Onsager's lower bound for Ra¹⁴⁺

The radium ion Ra¹⁴⁺ has 74 electrons and a fixed nucleus, with H = Σᵢ(−½∇ᵢ² − 88/rᵢ) + W (continuum, nonrelativistic, atomic units), where W sums 1/rᵢⱼ over 2701 pairs. Bound its lowest energy E by replacing W with a one-electron potential.

Bounds are rounded outwards (lower ones down, upper ones up). Gaps and percentages come from the printed numbers.

The Hartree–Fock determinant [Xe] 4f¹⁴ 5d⁶ ⁵D gives E ≤ −23036. Its repulsion, 7967, is a spherical Hartree energy of 8360 less X = 393 for exchange and self-interaction. Dropping W leaves hydrogenic shells with 2, 8, 18, 32 and 14 electrons, so E ≥ −88²(2/2 + 8/8 + 18/18 + 32/32 + 14/50) ≥ −33145.

Smear each electron into a unit cloud ∝ exp(−|x − xᵢ|²/s²). By Newton's theorem two clouds repel by at most 1/rᵢⱼ, and the 74 clouds minus any screening charge σ have positive Coulomb energy, a square that we drop. If σ is a sum of Gaussians with charges q and radii a,

W ≥ Σᵢu(rᵢ) − D,  u(r) = Σq erf(r/√(a² + s²))/r − 1/(√(2π)s),  D = ΣΣqq′/√(π(a² + a′²)).

The electrons are now independent, so E is at least the sum of the 74 lowest levels of −½∇² − 88/r + u, less D. One Gaussian, with q = 59.4, a = 0.2 and s = 0.055, makes u = 59.4 erf(r/√0.043025)/r − 1/(0.055√(2π)) and D = 59.4²/(0.2√(2π)) ≤ 7038.06. Sturm counts bound the levels from below, per electron: 1s² −3557.09, 2s² −665.08, 2p⁶ −661.48, 3s² −171.40, 3p⁶ −165.31, 3d¹⁰ −152.11, 4s² −61.90, 4p⁶ −57.90, 4d¹⁰ −49.39, 5s² −36.10, 4f¹⁴ −35.68, 5p⁶ −34.40, 5d⁶ −30.99, so E ≥ −17198.14 − 7038.06 ≥ −24237.

Mean radii run from 0.017 to 0.91, so let each electron take, at each r, the allowed s that makes u largest. Each row refits the parameters (the first four rows start from the later ones), and its gap is measured from −23036.

Gaussians in σ | total charge | allowed widths | E ≥ | gap | gap/X | seconds
1 | 59.4 | 0.055 | −24237 | 1201 | 3.06 | 1
5 | 74.21 | 0.044 | −23806 | 770 | 1.96 | 1
4 | 74 | 0.026, 0.088 | −23549 | 513 | 1.31 | 1
5 | 73.9 | 0.02, 0.046, 0.11 | −23484 | 448 | 1.14 | 1
1 | 57.3 | all | −24017 | 981 | 2.50 | 0.8
2 | 69.4 | all | −23477 | 441 | 1.12 | 1
3 | 72.1 | all | −23426 | 390 | 0.992 | 2
4 | 73.7 | all | −23417 | 381 | 0.969 | 3
5 | 73.9 | all | −23415 | 379 | 0.964 | 3

Of the first row's gap, more Gaussians alone remove 36%, free widths alone 18%, and both 68%.

With the single width 0.044, (q, a) = (0.81, 0.046), (5, 0.054), (15.1, 0.11), (31.7, 0.28), (21.6, 0.67) gives D ≤ 7943.75 and, per electron, the lower bounds 1s² −3483.39, 2s² −618.84, 2p⁶ −608.23, 3s² −161.83, 3p⁶ −153.50, 3d¹⁰ −134.66, 4s² −50.74, 4p⁶ −46.64, 4d¹⁰ −38.21, 4f¹⁴ −26.17, 5s² −23.11, 5p⁶ −21.53, 5d⁶ −18.62, so E ≥ −15862.02 − 7943.75 ≥ −23806.

The last row's (q, a) = (1.6, 0.016), (5.2, 0.044), (14.7, 0.11), (33.2, 0.29), (19.2, 0.69) gives D ≤ 8265.45 (the unrounded sum of self-energies near 63.8, 245, 784, 1516, 213 and cross terms near 201, 239, 206, 50.2, 728, 664, 163, 1776, 456, 961). At a few radii, with one term for each Gaussian and the smeared electron's self-energy last, adding the terms as rounded:

r | best s | u(r) | screened charge 88 − ru
0.01 | 0.012 | 83 + 127 + 149 + 129 + 31 − 33 = 486 | 83.1
0.03 | 0.017 | 50 + 109 + 145 + 129 + 31 − 23 = 441 | 74.8
0.1 | 0.037 | 16.0 + 51.3 + 114.2 + 123.3 + 31.1 − 10.8 = 325.1 | 55.5
0.3 | 0.086 | 5.3 + 17.3 + 48.9 + 92.9 + 29.3 − 4.6 = 189.1 | 31.3
1 | 0.33 | 1.60 + 5.20 + 14.70 + 33.16 + 17.96 − 1.21 = 71.41 | 16.6

Its lowest levels, beside those of the bare nucleus:

subshell | electrons | −88²/2n² | level ≥ | running sum
1s | 2 | −3872 | −3401.71 | −6803.42
2s | 2 | −968 | −596.77 | −7996.96
2p | 6 | −968 | −578.42 | −11467.48
3s | 2 | −430 | −156.49 | −11780.46
3p | 6 | −430 | −147.27 | −12664.08
3d | 10 | −430 | −129.67 | −13960.78
4s | 2 | −242 | −45.96 | −14052.70
4p | 6 | −242 | −41.69 | −14302.84
4d | 10 | −242 | −33.63 | −14639.14
4f | 14 | −242 | −22.45 | −14953.44
5s | 2 | −155 | −16.73 | −14986.90
5p | 6 | −155 | −15.03 | −15077.08
5d | 6 | −155 | −12.00 | −15149.08

So E ≥ −15149.08 − 8265.45 ≥ −23415, and the gap of 379 is 1.6% of the upper bound's size and 4.8% of the repulsion. Deleting each Gaussian in turn, without refitting, costs 62, 317, 1122, 1913 and 234.

Evaluating each step in the determinant splits the gap (uncertified):

source | first row | last row
smearing | 496 | 164
square: clouds about their spherical mean | 291 | 211
square: that mean minus σ | 335 | 1
the rest: orbital relaxation, mesh and rounding | 79 | 3

The hole energy, u minus the potential of σ, stands in for exchange. Per electron:

orbital | ⟨r⟩ | s there | exchange | hole energy | ratio
1s | 0.017 | 0.013 | −31.0 | −47.5 | 1.5
2s | 0.072 | 0.029 | −12.9 | −22.4 | 1.7
2p | 0.061 | 0.026 | −12.8 | −24.9 | 1.9
3s | 0.18 | 0.057 | −6.60 | −12.0 | 1.8
3p | 0.17 | 0.054 | −6.47 | −12.6 | 1.9
3d | 0.15 | 0.049 | −6.32 | −13.3 | 2.1
4s | 0.39 | 0.11 | −3.56 | −6.43 | 1.8
4p | 0.39 | 0.11 | −3.40 | −6.50 | 1.9
4d | 0.39 | 0.11 | −3.12 | −6.45 | 2.1
4f | 0.38 | 0.11 | −2.69 | −6.26 | 2.3
5s | 0.80 | 0.25 | −1.45 | −2.91 | 2.0
5p | 0.83 | 0.26 | −1.29 | −2.81 | 2.2
5d | 0.91 | 0.29 | −1.10 | −2.54 | 2.3

Summed over the determinant's electrons, hole energies overshoot exchange by 33, 92, 117, 108 and 21 in shells n = 1, 2, 3, 4 and 5. The gap is 34 times the 5d orbital's binding energy, 11.3, far too coarse for ionization energies.